Choosing moments to bound the energy of 1,8-naphthoquinodimethane in the Hubbard model

The molecule is C₁₂H₁₀, with the SMILES [CH2]c1cccc2cccc([CH2])c12. Its 12 carbons, numbered in that order, have one π orbital each, and the 13 bonds are 1–2–…–11, 2–12, 6–12 and 10–12. The Hamiltonian is H = −t Σ hᵢⱼ + U Σ nᵢ↑nᵢ↓, where hᵢⱼ = Σσ (c†ᵢσ cⱼσ + h.c.) hops along a bond. Here t = 1 and U = 3, so energies are in units of t.

E₀ is the lowest energy of this finite lattice model with 12 π electrons. Which of nine families of constraints raise a lower bound on it most cheaply?

Bounds are rounded outwards (lower ones down, upper ones up), and in the table of candidates, shares between 1.5% and 2% are rounded down. Unless stated otherwise, gaps and percentages come from the printed numbers.

The Hückel levels are ±2.394, ±1.732, ±1.506, ±1 (twice) and 0 (twice), so 12 free electrons leave an open shell, with two in the two orbitals at 0, at a total of −15.26. With the interaction, the best determinant found, with Sᶻ = 1, gives E₀ ≤ −7.561, and a Lanczos vector of spin 1 over 853,776 determinants gives E₀ ≤ −8.607. Their difference, 1.046, serves as the correlation energy.

A ground state makes the matrix ⟨A†B⟩ positive semidefinite for A, B in any list of operators, and has ⟨A†(Σnᵢ − 12)⟩ = 0, so the least ⟨H⟩ under these conditions is a lower bound. The first list has 1, cᵢσ, nᵢ, nᵢ↑nᵢ↓, cᵢ↑cᵢ↓, the spins Sᵢ and their adjoints. Averaging over spin rotations, particle–hole conjugation and the symmetry (1↔11, 2↔10, 3↔9, 4↔8, 5↔7) leaves 169 unknown moments, and the bound is −15.265, which up to rounding is no better than dropping the interaction. No state has the optimal moments found. They make atom 2 empty, single and double with probabilities p₀ = 0.000, p₁ = 1.000 and p₂ = 0.000, for which Cauchy–Schwarz limits √(⟨h₁₂⟩² + ⟨h₂₃⟩² + ⟨h₂,₁₂⟩²) to √(8p₁)(√p₀ + √p₂) = 0.00, yet they have √(1.329² + 1.047² + 0.939²) = 1.93.

At atom 2 the equations of motion are
  [c₂↑, H] = −c₁↑ − c₃↑ − c₁₂↑ + 3n₂↓c₂↑,
  [n₂↓c₂↑, H] = 3n₂↓c₂↑ − (n₂↓c₁↑ − S⁻₂c₁↓ + c†₁↓c₂↑c₂↓) − (n₂↓c₃↑ − S⁻₂c₃↓ + c†₃↓c₂↑c₂↓) − (n₂↓c₁₂↑ − S⁻₂c₁₂↓ + c†₁₂↓c₂↑c₂↓).
They suggest some of these nine candidates, each taken together with adjoints, spin-rotated images and i ↔ j:
- Hubbard operators: nᵢ↓cᵢ↑ on the 12 atoms
- bond hops: c†ᵢσ cⱼσ′ on the 13 bonds
- spin-dressed electrons: Sᶻᵢcⱼ↑ + S⁻ᵢcⱼ↓ on the 13 bonds
- pair-dressed holes: c†ⱼ↓cᵢ↑cᵢ↓ on the 13 bonds
- electron triples: cᵢ↑cᵢ↓cⱼ↑ on the 13 bonds
- spin-dressed Hubbard operators: Sᶻᵢ(nⱼ↓ − ½)cⱼ↑ + S⁻ᵢ(nⱼ↑ − ½)cⱼ↓ on the 13 bonds
- distant spin dressings: Sᶻᵢcₖ↑ + S⁻ᵢcₖ↓ on the 18 pairs i, k two bonds apart
- distant charge dressings: nᵢcₖ↑ on the 18 pairs i, k two bonds apart
- three-site density matrices: ρ ⪰ 0 on the 18 connected triples

Each round tries every candidate left. The table gives the share of the remaining gap that it closes, and in brackets the moments that it adds. Of those that close at least 2% and a third of the round's largest share, the best per added moment is kept. A row ends when its family is kept. We stop after six rounds. Figures for sets whose bounds aren't printed use unrounded values.

candidate | round 1 | round 2 | round 3 | round 4 | round 5 | round 6
Hubbard operators | 84% (49)
bond hops | 77% (223) | <0.1% (223) | 7% (213) | 1% (175) | 0% (175) | 0.2% (175)
spin-dressed electrons | 0% (142) | 56% (200)
pair-dressed holes | 45% (127) | 7% (192) | 1.5% (330) | 16% (274) | 4% (394) | 7% (544)
electron triples | 0% (95) | 0% (88) | 0% (88) | 0.1% (60) | 0% (60) | 0% (60)
spin-dressed Hubbard operators | 0% (160) | 22% (200) | 11% (312) | 27% (274)
distant spin dressings | 0% (229) | 28% (315) | 33% (513) | 18% (495) | 27% (645)
distant charge dressings | 0% (229) | 5% (315) | 3% (507) | 4% (471) | 4% (621) | 4% (929)
three-site density matrices | 66% (341) | 13% (316) | 20% (270)

round | added | moments | largest block | seconds for the kept set | E₀ ≥ | gap/correlation energy
1 | Hubbard operators | 218 | 14 | 0.1 | −9.658 | 100%
2 | spin-dressed electrons | 418 | 28 | 0.3 | −9.074 | 45%
3 | three-site density matrices | 688 | 28 | 1.2 | −8.981 | 36%
4 | spin-dressed Hubbard operators | 962 | 42 | 2.1 | −8.881 | 26%
5 | distant spin dressings | 1607 | 60 | 5.3 | −8.807 | 19%
6 | pair-dressed holes | 2151 | 74 | 9.9 | −8.793 | 18%

The spin-dressed electrons work together with the Hubbard operators: they raise the bound by under 0.001 in round 1, but by 0.584 in round 2. Once the Hubbard operators are in, the gain from bond hops falls from 5.130 to under 0.001. Leaving one family out of the final set multiplies its gap by 2.9 (Hubbard operators), 1.85 (spin-dressed electrons), 1.16 (three-site density matrices), 1.37 (spin-dressed Hubbard operators), 1.41 (distant spin dressings) and 1.08 (pair-dressed holes).

Here are some uncertified moments of the optima found, beside the symmetry-averaged trial state's. Spin correlations are left out where the energy needn't fix them yet.

moment | round 1 | round 2 | round 6 | trial state
⟨n₁↑n₁↓⟩ | 0.060 | 0.070 | 0.075 | 0.077
⟨n₂↑n₂↓⟩ | 0.141 | 0.144 | 0.156 | 0.159
⟨n₃↑n₃↓⟩ | 0.105 | 0.120 | 0.130 | 0.134
⟨n₄↑n₄↓⟩ | 0.122 | 0.128 | 0.139 | 0.143
⟨n₅↑n₅↓⟩ | 0.106 | 0.122 | 0.130 | 0.135
⟨h₁₂⟩ | 1.161 | 1.079 | 1.068 | 1.058
⟨h₂₃⟩ | 0.970 | 0.971 | 0.983 | 0.991
⟨h₂,₁₂⟩ | 0.880 | 0.883 | 0.898 | 0.879
⟨h₃₄⟩ | 1.172 | 1.157 | 1.167 | 1.150
⟨h₄₅⟩ | 1.161 | 1.161 | 1.163 | 1.181
⟨S₁·S₂⟩ | – | −0.320 | −0.288 | −0.279
⟨S₂·S₃⟩ | – | −0.265 | −0.211 | −0.211
⟨S₂·S₁₂⟩ | – | −0.233 | −0.168 | −0.156
⟨S₃·S₄⟩ | – | −0.336 | −0.305 | −0.288

The mean occupations per one-electron orbital, each rounded on its own, are:

level | round 1 | round 2 | round 6 | trial state
−2.394 | 1.954 | 1.925 | 1.927 | 1.926
−1.732 | 1.918 | 1.894 | 1.897 | 1.889
−1.506 | 1.895 | 1.881 | 1.886 | 1.878
−1.000 | 1.800 | 1.812 | 1.827 | 1.827
0.000 | 1.000 | 1.000 | 1.000 | 1.000
1.000 | 0.200 | 0.188 | 0.174 | 0.173
1.506 | 0.105 | 0.119 | 0.114 | 0.122
1.732 | 0.082 | 0.106 | 0.103 | 0.111
2.394 | 0.046 | 0.075 | 0.073 | 0.074

With the multipliers checked in interval arithmetic, the families kept give −8.793 ≤ E₀ ≤ −8.607. For other values of U, here is the bracket with the first list and Hubbard operators, and the share of it that one more family closes.

U | 1 | 2 | 4 | 8 | 16
E₀ ≤ | −12.643 | −10.424 | −7.176 | −4.071 | −2.116
E₀ ≥ | −12.991 | −11.143 | −8.462 | −5.483 | −3.082
bond hops | 0% | 0% | 0.1% | 0.3% | 0.2%
spin-dressed electrons | 61% | 60% | 53% | 53% | 56%
pair-dressed holes | 9% | 8% | 6% | 5% | 2%
electron triples | 0% | 0% | 0% | 0% | 0%
spin-dressed Hubbard operators | 13% | 18% | 27% | 45% | 58%
distant spin dressings | 43% | 34% | 25% | 18% | 10%
distant charge dressings | 13% | 8% | 3% | 1% | 0.1%
three-site density matrices | 6% | 10% | 17% | 27% | 35%